Certified correlations of the spin-½ Heisenberg AB₂ chain

Each cell n ∈ ℤ has spins aₙ, bₙ and cₙ of length ½ (ħ = 1), and

H = Σₙ [aₙ·bₙ + aₙ·cₙ + bₙ·aₙ₊₁ + cₙ·aₙ₊₁].

Bound the mean of O = cₙ·bₙ₊₂, averaged over n, in every ground state, and then other correlations.

Bounds, including those on probabilities, are rounded outwards (lower ones down, upper ones up). Widths and probabilities come from the printed bounds.

The spectrum of O runs from −0.75 to 0.25. A matrix-product state of bond dimension χ = 32 has energy at most U = −1.454 per cell. A ground state of H is a trial state for H + tΣₙO, so if that operator's energy is at least L(t), then t⟨O⟩ ≥ L(t) − U.

For t = 0.25, that operator is the sum of the translates of

K = 0.4 a₂·b₂ + 0.6 a₃·b₃ + 0.55 a₂·c₂ + 0.45 a₃·c₃ + 0.45 b₁·a₂ + 0.55 b₂·a₃ + 0.6 c₁·a₂ + 0.4 c₂·a₃ + 0.25 c₁·b₃.

The lowest sectors of K begin at −1.342 for total spin 0, −1.4539 for 1 and −1.4537 for 2. So ⟨O⟩ ≥ (−1.454 + 1.454)/0.25 ≥ 0.000.

Averaged over translations, any state's density matrix on the consecutive sites b₁, c₁, a₂, b₂, c₂, a₃, b₃, c₃, a₄, b₄, c₄ (written b₁…c₄) has equal marginals on its first and last eight spins. Minimizing the energy over all such matrices, at round values of t picked with hindsight from the optimization below, gives:

t | L(t) | ⟨O⟩
−0.5 | −1.556 | ≤ 0.204
−0.2 | −1.4944 | ≤ 0.202
−0.1 | −1.4750 | ≤ 0.210
0.1 | −1.4385 | ≥ 0.155
0.2 | −1.4224 | ≥ 0.158
0.5 | −1.504 | ≥ −0.100

With t optimized for each side, and shown rounded, the interval closes as follows. Each row rests on separate certificates, which are not printed. Widths are fractions of the operator's spectral range.

best cluster tried of each length, by L(0) | L(0) | best t (lower, upper) | ⟨O⟩ | width | time
b₁…b₃ | −1.483 | 0.202, −7.8 | 0.055 to 0.249 | 19% | 0.1 s
b₁…c₃ | −1.476 | 0.213, −2.2 | 0.114 to 0.240 | 13% | 0.2 s
a₁…c₃ | −1.4626 | 0.144, −1.3 | 0.152 to 0.238 | 8.6% | 0.3 s
b₁…b₄ | −1.4575 | 0.172, −0.46 | 0.156 to 0.212 | 5.6% | 0.9 s
b₁…c₄ | −1.4562 | 0.158, −0.28 | 0.159 to 0.202 | 4.3% | 5 s

Without any U, b₁…c₄ allows −0.75 to 0.25; with U = −0.99999 (χ = 1), −0.587 to 0.25; with U = −1.337 (χ = 2), −0.302 to 0.25.

The same method bounds other means. The last two columns, from the density matrix that gives L(0) and from the trial state, are uncertified.

operator | spectral range | proved on b₁…c₄ | width | at L(0) | trial state
aₙ·bₙ | 1 | −0.394 to −0.333 | 6.1% | −0.364 | −0.364
bₙ·cₙ | 1 | 0.2476 to 0.25 | 0.24% | 0.2500 | 0.2500
cₙ·bₙ₊₁ | 1 | 0.206 to 0.227 | 2.1% | 0.217 | 0.214
aₙ·aₙ₊₁ | 1 | 0.173 to 0.200 | 2.7% | 0.186 | 0.183
aₙ·bₙ₊₁ | 1 | −0.194 to −0.136 | 5.8% | −0.164 | −0.157
cₙ·bₙ₊₂ | 1 | 0.159 to 0.202 | 4.3% | 0.183 | 0.173
aₙ·aₙ₊₂ | 1 | 0.079 to 0.155 | 7.6% | 0.122 | 0.110
aₙ·bₙ₊₂ | 1 | −0.193 to −0.078 | 12% | −0.146 | −0.127
cₙ·bₙ₊₃ | 1 | 0.111 to 0.227 | 12% | 0.208 | 0.162

These averages over n have consequences. The spins aₙ and bₙ are entangled for at least some n, as −0.333 < −0.25, the limit for separable states, and form a singlet with mean probability 58.3 to 64.4%.